An interlayer exciton

The carriers' planes are d = 0.2 apart, so v = 1/√(r² + 0.04). In excitonic units the relative motion in the continuum plane has H = −½∇² + V, with V = −v. Enclose E, the lowest level with angular momentum m = 1.

Bounds are rounded outwards (lower ones down, upper ones up), and coefficients so as to lower each tangent and raise the parabola. Gaps and percentages come from the printed numbers.

On radial functions, with measure r dr, H = −½(d²/dr² + (1/r)d/dr) + 0.5/r² + V. Near 0, v ≈ 5 − 62.5r², and far out v ≈ 1/r − 0.02/r³. Since V ≥ −1/r, the Coulomb level with no nodes, n = 3/2, gives E ≥ −1²/(2·1.5²) = −2/9. V is convex in 1/r, so it lies above its tangent at r = 2.2, −0.0038 − 0.9878/r. Hence E ≥ −0.0038 − 0.9878²/(2·1.5²) ≥ −0.2207. V is concave in r², so it lies below the parabola −0.3651 + 0.007229r² that touches at r = 4.1. Its frequency is ω = √0.014458, so E ≤ −0.3651 + 2ω ≤ −0.1246.

The positive function ψ = r (r + 0.04)^(0.0244) exp(−0.661r) has
  Hψ/ψ = V − 0.2184605 + 0.0765/r + 0.9311284/(r + 0.04) + 0.01190232/(r + 0.04)².
Interval arithmetic shows that this exceeds −0.22 everywhere, so by Barta's theorem E does too.
Some values, each from the unrounded v:
r | r·v | V | tangent | parabola | Hψ/ψ
0.09 | 0.410 | −4.56 | −11.0 | −0.365 | 3.94
0.3 | 0.832 | −2.77 | −3.30 | −0.364 | 0.105
0.8 | 0.970 | −1.21 | −1.24 | −0.360 | −0.210
2 | 0.995 | −0.498 | −0.498 | −0.336 | −0.218
3 | 0.998 | −0.333 | −0.333 | −0.300 | −0.218
5 | 0.999 | −0.200 | −0.201 | −0.184 | −0.218
8 | 1.00 | −0.125 | −0.127 | 0.0976 | −0.218
20 | 1.00 | −0.0500 | −0.0532 | 2.53 | −0.218

Temple's E ≥ ⟨H⟩ − variance/(ρ − ⟨H⟩) needs a floor ρ under all but one level of m = 1. The tangent at r = 6.4, with n = 5/2, gives −0.0002 − 0.9986²/(2·2.5²) ≥ −0.08. That is used as ρ. The trial φ = r (1 + 0.96r)exp(−0.96r) has Hφ = r (1.8432 − 0.442368r)exp(−0.96r) + Vφ, so ⟨H⟩ ≈ 0.2304 − 0.4431 = −0.2127, the first term being kinetic, with variance 0.00548. Subtracting 0.00548/0.133 gives E ≥ −0.254.

Lehmann's and Ritz's bounds from r (1 + αr)exp(−αr), with a geometric sequence of α chosen afresh in each row. The moments (uncertified) are Ritz's, and the variance is that of the mixture with the highest Temple bound. Gaps are relative to the binding at the best upper bound.
functions | first α | ratio | ⟨r⟩ | ⟨v⟩ | variance | lower | upper | gap/binding | seconds, given the α
1 | 0.96 | – | 2.81 | 0.443 | 0.0055 | −0.254 | −0.212 | 0.19 | 0.009
2 | 0.88 | 3 | 2.98 | 0.432 | 3.5e-4 | −0.2186 | −0.2160 | 0.012 | 0.01
3 | 0.75 | 2 | 3.14 | 0.420 | 1.4e-4 | −0.21728 | −0.21653 | 0.0035 | 0.02
5 | 0.7 | 1.5 | 3.09 | 0.424 | 1.0e-5 | −0.216717 | −0.216680 | 1.7e-4 | 0.02
8 | 0.5 | 1.5 | 3.08 | 0.424 | 3.3e-7 | −0.2166867 | −0.2166847 | 9.2e-6 | 0.03
12 | 0.7 | 1.3 | 3.08 | 0.424 | 2.4e-9 | −0.216684756 | −0.216684744 | 5.5e-8 | 0.04

So −0.216684756 ≤ E ≤ −0.216684744. Half of the variance comes from r < 0.47 with one function, and from r < 1.0 with 12. Relative to the binding energy, the earlier lower bounds fall short of the best upper one by 2.6% (Coulomb), 1.9% (tangent) and 1.5% (Barta).

Some low levels:
m, level | tangent | parabola | lower | upper
0, 1 | −1.465 | −0.481 | −1.01305 | −1.01303
1, 1 | −0.2207 | −0.1246 | −0.21669 | −0.21668
0, 2 | −0.2207 | −0.0554 | −0.17406 | −0.17405
2, 1 | −0.08 | −0.0554 | −0.07984 | −0.07983
1, 2 | −0.08 | −0.0311 | −0.07883 | −0.07882
0, 3 | −0.08 | −0.01998 | −0.06892 | −0.06891
So 2p lies at least 0.0426 below 2s, with which 1/r makes it degenerate. The first two s levels' upper bounds give binding energies in the ratio 5.8, against 9 for 1/r.